Completing the square for H₅⁴⁺ as a piece of the triangular lattice

Nuclei 1–5, each of charge 1, are fixed in the xy plane at (0,0), (0,2), (1,1), (2,0) and (2,2), with x in units of 1.5 and y in units of 1.5√3. An electron in ℝ³, at distances r₁, …, r₅ from them, has H = −½Δ − 1/r₁ − … − 1/r₅ in atomic units. We bound its ground energy E from below by an inequality that holds point by point.

Bounds are rounded outwards (lower ones down, upper ones up). Gaps, and the percentages of them closed, come from the printed numbers.

For any real vector field F, ‖∇ψ + Fψ‖² ≥ 0 shows that E is at least the infimum of W = V + ½div F − ½|F|², V being H's potential. With unit vectors uᵢ pointing away from the nuclei, div uᵢ = 2/rᵢ. So F = u₁ + u₂ + u₃ + u₄ + u₅ cancels V exactly, but reaches |F| = 5 far away and proves only E ≥ −12.5.

The point group D₂h makes the sites within {1,2,4,5} equivalent. The distances are
site | to 1 | to 2 | to 3 | to 4 | to 5
1 | 0 | 5.20 | 3 | 3 | 6
3 | 3 | 3 | 0 | 3 | 3

Keep those cusps but let F = Σ fᵢuᵢ weaken with tᵢ = rᵢ/(rᵢ + 3). Then V + ½div F = Σ [(fᵢ − Zᵢ)/rᵢ + ½uᵢ·∇fᵢ], Zᵢ being the charges. Tuning the coefficients, and then searching among round ones nearby, gives
f₁ = 1 − 3.2t₁ − 5.2t₁² + 0.8t₁t₂ + 3.1t₁t₃ + 0.7t₁t₄ − 0.7t₁t₅,
f₃ = 1 + 0.2t₃ + 0.5t₃² + 3.5t₃(t₁+t₂+t₄+t₅),
and the others by symmetry. Far away every t is 1, so Σ fᵢ = 4×(−3.5) + 15.7 = 1.7 and W = −1.445. At some nearer points, in floating point, with W from the two rounded columns before it:
point | all tᵢ | all fᵢ | V + ½div F | ½F² | W
midway 1–3 | 0.33 0.57 0.33 0.46 0.60 | −0.18 −1.71 3.42 −0.98 −1.85 | −1.689 | 0.112 | −1.801
midway 1–4 | 0.33 0.64 0.46 0.33 0.64 | −0.07 −1.97 4.37 −0.07 −1.97 | −1.655 | 0.169 | −1.824
midway 1–2 | 0.46 0.46 0.33 0.57 0.57 | −0.95 −0.95 3.53 −1.66 −1.66 | −1.388 | 0.523 | −1.911
3 beyond 1, seen from the centroid | 0.50 0.73 0.67 0.63 0.75 | −0.62 −2.21 7.44 −1.53 −2.28 | −0.751 | 0.649 | −1.400
At a nucleus W stays finite, but can depend on the direction of approach: −1.78 ± 0.14 at 1 and −1.78 at 3. The lowest value that a search finds is −1.9322, at the distances 2.9, 2.9, 0.92, 3.4, 3.4 from the nuclei. Points prove nothing between them, so interval arithmetic covers space, up to symmetry, with about 1000000 boxes, and proves W ≥ −1.933 in all of them and beyond. Hence E ≥ −1.933.

W is concave in the coefficients, so tuning them is a convex problem. The proved floors below come from unrounded coefficients, tuned with a penalty on their size and a margin far away to spare boxes; the last column is the optimum without those, on sample points and uncertified. If ten million boxes give no proof, the penalty is raised, and the table counts only the last try. Gaps are measured from the top of −1.8679 ≤ E ≤ −1.8653, which 18 Sturmian shells give in 7.2 s.
terms in fᵢ | coefficients | E ≥ | gap/(−E) | boxes | time | optimum
tᵢ | 2 | −2.75 | 47% | 2000 | 0.8 s | −2.72
up to tᵢ² | 4 | −2.48 | 33% | 30000 | 0.7 s | −2.46
up to tᵢ⁴ | 8 | −2.07 | 11% | 100000 | 1.4 s | −2.04
up to tᵢ², tᵢtⱼ | 9 | −1.922 | 3.0% | 2000000 | 13 s | −1.921
up to tᵢ³, tᵢtⱼ | 11 | −1.903 | 2.0% | 1000000 | 9.1 s | −1.901
up to tᵢ⁴, tᵢtⱼ, tᵢ²tⱼ, tᵢtⱼ² | 23 | −1.889 | 1.3% | 5000000 | 22 s | −1.878

From the optimum −2.46, two more powers of tᵢ close 71% of the gap, and the products tᵢtⱼ instead close 91%. In the second row, 62% of the optimum's Lagrange multipliers sit within 0.15 of {1,2,4,5}, where W swings over −1.70 ± 0.76 with the direction. With the products that swing is ± 0.25. Leaving out one product and its symmetric partners lowers the optimum −1.921 to −1.990 for t₁t₃ (3 apart), but widens the fourth row's optimal gap by under a fifth for t₁t₂ (5.20 apart), t₁t₄ (3 apart) or t₁t₅ (6 apart).